Certified correlations of the spin-(½, 1, 3/2) Heisenberg chain with pendant triangles

Each cell n ∈ ℤ has spins aₙ, bₙ and cₙ of lengths ½, 1 and 3/2 (ħ = 1), and

H = Σₙ [aₙ·aₙ₊₁ + 0.75 (aₙ·bₙ + aₙ·cₙ) + bₙ·cₙ].

Bound the mean of O = bₙ·aₙ₊₁, averaged over n, in every ground state, and then other correlations.

Bounds, including those on probabilities, are rounded outwards (lower ones down, upper ones up). Widths and probabilities come from the printed bounds.

The spectrum of O runs from −1 to 0.5. A matrix-product state of bond dimension χ = 48 has energy at most U = −3.2079 per cell. A ground state of H is a trial state for H + tΣₙO, so if that operator's energy is at least L(t), then t⟨O⟩ ≥ L(t) − U.

For t = 1, that operator is the sum of the translates of

K = a₁·a₂ + (19/12) a₁·b₁ − (5/6) a₂·b₂ + 0.75 a₁·c₁ + b₁·c₁ + b₁·a₂.

The lowest sectors of K begin at −3.368 for total spin ½, −3.7334 for 3/2 and −3.598 for 5/2. So ⟨O⟩ ≥ (−3.734 + 3.2079)/1 ≥ −0.527.

For t = −1, take

K = a₁·a₂ + 0.75 a₁·b₁ + 0.75 a₁·c₁ + b₁·c₁ − b₁·a₂.

For total spin ½, with a₁ + b₁ and a₁ + b₁ + c₁ of lengths (3/2, 0), (½, 1) or (3/2, 1), the matrix is [[−49/16, √3/3, √15/12], [√3/3, −121/48, 5√5/12], [√15/12, 5√5/12, −95/48]]. The sectors of K begin at −3.49202 for total spin ½, −2.528 for 3/2, −0.592 for 5/2 and 2.1875 for 7/2. So ⟨O⟩ ≤ (−3.493 + 3.2079)/(−1) ≤ 0.286.

Averaged over translations, any state's density matrix on the consecutive sites a₁, b₁, c₁, a₂, b₂, c₂, a₃, b₃ (written a₁…b₃) has equal marginals on its first and last five spins. Minimizing the energy over all such matrices, at round values of t picked with hindsight from the optimization below, gives:

t | L(t) | ⟨O⟩
−1 | −3.290 | ≤ 0.083
−0.5 | −3.219 | ≤ 0.023
−0.2 | −3.2201 | ≤ 0.061
0.2 | −3.2832 | ≥ −0.377
0.5 | −3.377 | ≥ −0.339
1 | −3.613 | ≥ −0.406

With t optimized for each side, and shown rounded, the interval closes as follows. Each row rests on separate certificates, which are not printed. Widths are fractions of the operator's spectral range.

best cluster tried of each length, by L(0) | L(0) | best t (lower, upper) | ⟨O⟩ | width | time
a₁…a₂ | −3.389 | 0.814, −0.98 | −0.637 to 0.285 | 61% | 0.2 s
a₁…b₂ | −3.389 | 1.0, −0.98 | −0.526 to 0.285 | 54% | 0.09 s
a₁…c₂ | −3.389 | 1.0087, −0.95 | −0.525 to 0.203 | 49% | 0.2 s
a₁…a₃ | −3.243 | 0.383, −0.406 | −0.341 to 0.020 | 24% | 0.3 s
a₁…b₃ | −3.243 | 0.40, −0.407 | −0.334 to 0.018 | 23% | 3 s

Without any U, a₁…b₃ allows −1 to 0.5; with U = −1.937 (χ = 1), −0.996 to 0.5; with U = −2.665 (χ = 2), −0.822 to 0.468; with U = −3.123 (χ = 4), −0.480 to 0.159; with U = −3.1984 (χ = 8), −0.356 to 0.039.

The same method bounds other means. The last two columns, from the density matrix that gives L(0) and from the trial state, are uncertified.

operator | spectral range | proved on a₁…b₃ | width | at L(0) | trial state
aₙ·aₙ₊₁ | 1 | −0.445 to −0.209 | 24% | −0.351 | −0.282
aₙ·bₙ | 1.5 | 0.184 to 0.458 | 18% | 0.348 | 0.379
aₙ·cₙ | 2 | −1.115 to −0.562 | 28% | −0.870 | −0.947
bₙ·cₙ | 4 | −2.5 to −2.452 | 1.2% | −2.500 | −2.500
(bₙ·cₙ)² | 5.25 | 6.084 to 6.25 | 3.2% | 6.250 | 6.250
cₙ·aₙ₊₁ | 2 | 0.181 to 0.556 | 19% | 0.395 | 0.326
bₙ·aₙ₊₁ | 1.5 | −0.334 to 0.018 | 23% | −0.158 | −0.131
cₙ·bₙ₊₁ | 4 | −0.067 to 0.776 | 21% | 0.390 | 0.310
bₙ·bₙ₊₁ | 3 | −0.470 to 0.150 | 21% | −0.156 | −0.124

These averages over n have consequences. The term 0.75 aₙ·bₙ has a positive mean energy, at least 0.138. The spins aₙ and cₙ add up to 1 with mean probability 65.6 to 93.3%. The spins bₙ and cₙ are entangled for at least some n, as −2.452 < −1.5, the limit for separable states. The signs of ⟨bₙ·aₙ₊₁⟩, ⟨cₙ·bₙ₊₁⟩ and ⟨bₙ·bₙ₊₁⟩ stay open.